Ground-state bootstrap of an anharmonic well in a magnetic field

A spinless particle of unit mass and charge moves in ℝ², with ħ = 1, in a uniform field B = 2 across the plane. H = ½(p − A)² + V, with A = ½B(−y, x) and
  V = 2x² + 0.5x⁴ + 0.5y⁴ + 2x²y² − 0.5x³ − xy².
Bound the ground energy E₀ on both sides.

Bounds, including those on V and trial energies, are rounded outwards (lower ones down, upper ones up). Widths and growth factors come from the printed numbers, and keep two significant digits.

Expanded,
  H = 0.5p_x² + 0.5p_y² − xp_y + yp_x + 0.5x⁴ + 2x²y² + 0.5y⁴ − 0.5x³ − xy² + 2.5x² + 0.5y².
Means are averaged over the symmetry y → −y with complex conjugation. The equations of motion are
  i[H, x] = p_x + y
  i[H, y] = p_y − x
  i[H, p_x] = p_y − 2x³ − 4xy² + 1.5x² + y² − 5x
  i[H, p_y] = −p_x − 4x²y − 2y³ + 2xy − y
and stationarity gives
  O = y: ⟨p_y⟩ − ⟨x⟩ = 0
  O = p_x: ⟨p_y⟩ − 2⟨x³⟩ − 4⟨xy²⟩ + 1.5⟨x²⟩ + ⟨y²⟩ − 5⟨x⟩ = 0
  O = xy: ⟨xp_y⟩ + ⟨yp_x⟩ − ⟨x²⟩ + ⟨y²⟩ = 0
  O = xp_x: ⟨p_x²⟩ + ⟨xp_y⟩ + ⟨yp_x⟩ − 2⟨x⁴⟩ − 4⟨x²y²⟩ + 1.5⟨x³⟩ + ⟨xy²⟩ − 5⟨x²⟩ = 0
  O = yp_y: ⟨p_y²⟩ − ⟨xp_y⟩ − ⟨yp_x⟩ − 4⟨x²y²⟩ − 2⟨y⁴⟩ + 2⟨xy²⟩ − ⟨y²⟩ = 0
No operator lowers the ground energy, so ⟨O†[H, O]⟩ ≥ 0:
  O = x − iy: −⟨xp_y⟩ + ⟨yp_x⟩ + ⟨x²⟩ + ⟨y²⟩ + 1 ≥ 0
  O = p_x + ip_y: −⟨p_x²⟩ − ⟨p_y²⟩ + 2⟨x³p_y⟩ − 4⟨x²yp_x⟩ + 4⟨xy²p_y⟩ − 2⟨y³p_x⟩ − 1.5⟨x²p_y⟩ + 2⟨xyp_x⟩ − ⟨y²p_y⟩ + 5⟨xp_y⟩ − ⟨yp_x⟩ + 5⟨x²⟩ + 5⟨y²⟩ − 2.5⟨x⟩ + 3 ≥ 0
  O = p_x − ip_y: ⟨p_x²⟩ + ⟨p_y²⟩ − 2⟨x³p_y⟩ + 4⟨x²yp_x⟩ − 4⟨xy²p_y⟩ + 2⟨y³p_x⟩ + 1.5⟨x²p_y⟩ − 2⟨xyp_x⟩ + ⟨y²p_y⟩ − 5⟨xp_y⟩ + ⟨yp_x⟩ + 5⟨x²⟩ + 5⟨y²⟩ − 2.5⟨x⟩ + 3 ≥ 0
  O = p_x − ix: −⟨p_x²⟩ + ⟨xp_y⟩ − ⟨yp_x⟩ − 2⟨x⁴⟩ − 4⟨x²y²⟩ + 1.5⟨x³⟩ + ⟨xy²⟩ − 2⟨x²⟩ + 2⟨y²⟩ − 1.5⟨x⟩ + 3 ≥ 0
  O = p_y − iy: −⟨p_y²⟩ + ⟨xp_y⟩ − ⟨yp_x⟩ − 4⟨x²y²⟩ − 2⟨y⁴⟩ + 2⟨xy²⟩ + 2⟨x²⟩ + 2⟨y²⟩ − ⟨x⟩ + 1 ≥ 0
Products of x and p are Weyl-ordered.

The lowest Landau level and V ≥ −0.001, which a sum of squares proves, give E₀ ≥ 0.999. With mixed moments, H equals 1.73 + v†Gv, where the positive pivots of G's Gaussian elimination show that it is a sum of squares:
  v = (p_y, ip_x, y², ixy, x², iy, x, 1), G = [0.5, −0.262, 0, 0.116, 0, −0.709, −0.5, 0; −0.262, 0.5, −0.057, 0, −0.055, 0.5, 1.22, −0.066; 0, −0.057, 0.5, −0.01, 0.494, −0.02, −0.254, −0.282; 0.116, 0, −0.01, 1.012, −0.009, −0.246, 0.045, −0.011; 0, −0.055, 0.494, −0.009, 0.5, −0.02, −0.25, −0.281; −0.709, 0.5, −0.02, −0.246, −0.02, 1.064, 1.05, −0.023; −0.5, 1.22, −0.254, 0.045, −0.25, 1.05, 3.062, −0.113; 0, −0.066, −0.282, −0.011, −0.281, −0.023, −0.113, 0.199], pivots ≈ 0.50, 0.36, 0.49, 0.97, 0.012, 0.0022, 0.0083, 0.012
So E₀ ≥ 1.73.

By themselves, squares O†O with O above weight 2 add nothing, since their leading terms can't cancel. They count in the rows that impose both ⟨O†O⟩ ≥ 0 and ⟨O†[H, O]⟩ ≥ 0. The weights are 1 for x and y and 2 for each momentum. The table has the least and greatest ⟨H⟩ that the constraints allow, for all O up to a weight, from exactly checked semidefinite duals. The width between them is relative to E₀ − min V ≈ 1.95.

constraints | free moments | lower | upper | width | seconds
squares only | 16 | 1.74 | none | — | 0.01
both, weight 2 | 13 | 1.74 | 2.31 | 0.29 | 0.04
both, weight 3 | 27 | 1.9483 | 1.964 | 0.0081 | 0.1
both, weight 4 | 43 | 1.9495916 | 1.949654 | 3.2×10⁻⁵ | 0.4
both, weight 5 | 70 | 1.94959641 | 1.94959651 | 5.1×10⁻⁸ | 2

A trial state with 46 oscillator states a mode gives E₀ ≤ 1.94959643. With constraints left out at weight 3, each bound's distance from the opposite end of the best interval, [1.94959641, 1.94959643], grows by the factor in brackets:

restriction | lower | upper
momenta appear in no product | 1.9411 (×6.6) | 2.19 (×17)
no O above weight 2 mixes variables | 1.914 (×27) | 2.015 (×4.5)
⟨O†[H, O]⟩ ≥ 0 only to weight 2, stationarity kept | 1.74 (×160) | 2.31 (×25)
⟨O†O⟩ only to weight 2 | 1.74 (×160) | 2.30 (×24)

With ⟨H⟩ at most the trial state's energy, the constraints bound other means, beside uncertified values.

mean of | certified at weight 3 | an optimum with squares only
L = xp_y − yp_x | [0.0376, 0.0404] | 0.094
x² + y² | [0.4919, 0.4962] | 0.62
x | [0.0869, 0.0903] | 0.11
x² − y² | [−0.1146, −0.1096] | −0.21
(x² + y²)² | [0.4726, 0.4779] | 0.39

The trial states (x + iy)ᵐ exp(−(x² + y²)/4v) have energies
  m = 0: 0.25/v + 3v + 5v² ≤ 2.039 at v = 0.22
  m = 1: 0.5/v − 1 + 6v + 15v² ≤ 3.300 at v = 0.2
At B = 0, weight 3 and a trial state put the ground energy in [1.7093, 1.7113], so the diamagnetic shift is in [0.23829, 0.24030]. In other fields, at weight 3:

B | E₀ | ⟨xp_y − yp_x⟩
1 | [1.771, 1.792] | [0.016, 0.027]
3 | [2.219, 2.230] | [0.051, 0.065]
4 | [2.5589, 2.5653] | [0.067, 0.081]